Torsional levels of 4-ethylpyridine

Let φ be the C–C–C–C dihedral angle of 4-ethylpyridine (SMILES CCc1ccncc1). In cm⁻¹, on 2π-periodic functions,

H = −(d/dφ)F(d/dφ) + V, F = 0.923 + 0.055 cos 2φ,
V = 214 + 171 cos 2φ − 58 cos 4φ − 10 cos 6φ + 5 cos 8φ.

V was fitted to MP2/def2-TZVP energies along a relaxed scan (rms error 0.8 cm⁻¹), and F to the inverse reduced moment of inertia; the rounded numbers define H. Let E₀ < E₁ < … be the levels whose states are even in φ and have period π. Bound the ground level E₀ and the spacings above it, and find what they prove about the shape of 4-ethylpyridine. All claims are about this model, not about experiment.

Bounds, including derived ones, the tabulated min U and any figure marked "at least" or "at most", are rounded outwards (lower ones down, upper ones up). Percentages come from the printed numbers.

Between 0° and 90°, V peaks at 26° (338.0). The well at 0° has V = 322.000 and V″ = 284.000, so its harmonic quantum is √(2·0.978000·284.000) = 23.569 and its harmonic ground level 333.785. The well at 90° has V = 0.000 and V″ = 932.000, so its harmonic quantum is √(2·0.868000·932.000) = 40.224 and its harmonic ground level 20.112.

For any S(φ), Barta's inequality with exp S gives E₀ ≥ min U, where U = V − (FS′)′ − FS′². A cosine series S makes U a polynomial in cos 2φ, whose minimum is checked by Sturm's theorem.

S = −5.9 cos 2φ gives U ≈ 149.741 + 147.303 cos 2φ + 4.961 cos 4φ − 8.085 cos 6φ + 5.000 cos 8φ, with the minimum 19.949 at 82°.

S = −8.51 cos 2φ − 0.633 cos 4φ gives a U with the minima 20.767 at 44° and 20.657 at 82°.

S = −7.65319 cos 2φ − 0.184471 cos 4φ + 0.102283 cos 6φ gives a U with the minima 20.81237 at 71° and 20.81235 at 84°.

cosines in S | best min U found | distance to the upper bound 20.815517, relative to the zero-point energy 20.8 | time
1 | 19.94 | 4.2% | 70 ms
2 | 20.65 | 0.80% | 90 ms
3 | 20.8123 | 0.015% | 100 ms
4 | 20.81526 | 0.0012% | 300 ms

Excited levels need another argument. Keep cos mφ for even m ≤ M. Within the omitted waves H ≥ 0.868m², and only the first 4 of them couple back, so a finite matrix bounds every level from below. That floor passes E₅ only from m ≈ √(336.7/0.868) = 19.7. The upper ends are Ritz values, and the results after this table use M = 36.

M | E₀ | E₅ | time
16 | [20.81543, 20.81559] | [331, 351] | 8 ms
20 | [20.815515, 20.815519] | [332.7, 338.3] | 10 ms
24 | [20.815516, 20.815517] | [336.623, 336.678] | 10 ms
28 | [20.815516, 20.815517] | [336.652129, 336.652142] | 10 ms
32 | [20.815516, 20.815517] | [336.652133, 336.652135] | 20 ms
36 | [20.815516, 20.815517] | [336.652133, 336.652134] | 20 ms

In this table Barta's bound with 4 cosines is passed at M = 16. The lowest harmonic level, 20.112, is too low by at least 0.70.

With E₁ in [106.5589, 106.5590], the spacing E₁ − E₀ is 85.743 to 85.744. The same truncation works in the other sectors, where the bounds are subtracted before rounding. Among sin mφ with even m, the lowest level is 42.366 to 42.367 above E₀. Among cos mφ with odd m, the lowest level is 42.366 to 42.367 above E₀. Among sin mφ with odd m, the lowest level is at most 2×10⁻¹⁰ above E₀. E₀ is about 317.2 below the lowest peak, at 26°.

Which levels belong to the well at 0°? A Ritz vector's residual, over the certified distance to the neighbouring levels, bounds the error in any probability (Davis–Kahan), here by 0.0003. The weights from 0° to 26°, with its symmetric images, are:

level | energy | weight
E₀ | [20.815516, 20.815517] | ≤ 0.001
E₁ | [106.5589, 106.5590] | ≤ 0.001
E₂ | [192.0747, 192.0748] | ≤ 0.001
E₃ | [270.3240, 270.3241] | ≤ 0.001
E₄ | [328.3676, 328.3677] | [0.479, 0.480]
E₅ | [336.652133, 336.652134] | [0.516, 0.517]

So E₅ is the first of these levels to lie mostly in that range, and it is below the well's rim, 338.0. That conformer of 4-ethylpyridine is 315.83 to 315.84 cm⁻¹ above the ground level. Against the well at 90°, the minima alone would say 322.00, and the harmonic levels 313.67.

Gaps and ratios use the printed bounds unless stated. Intermediate decimals and uncertified values are each rounded from full precision.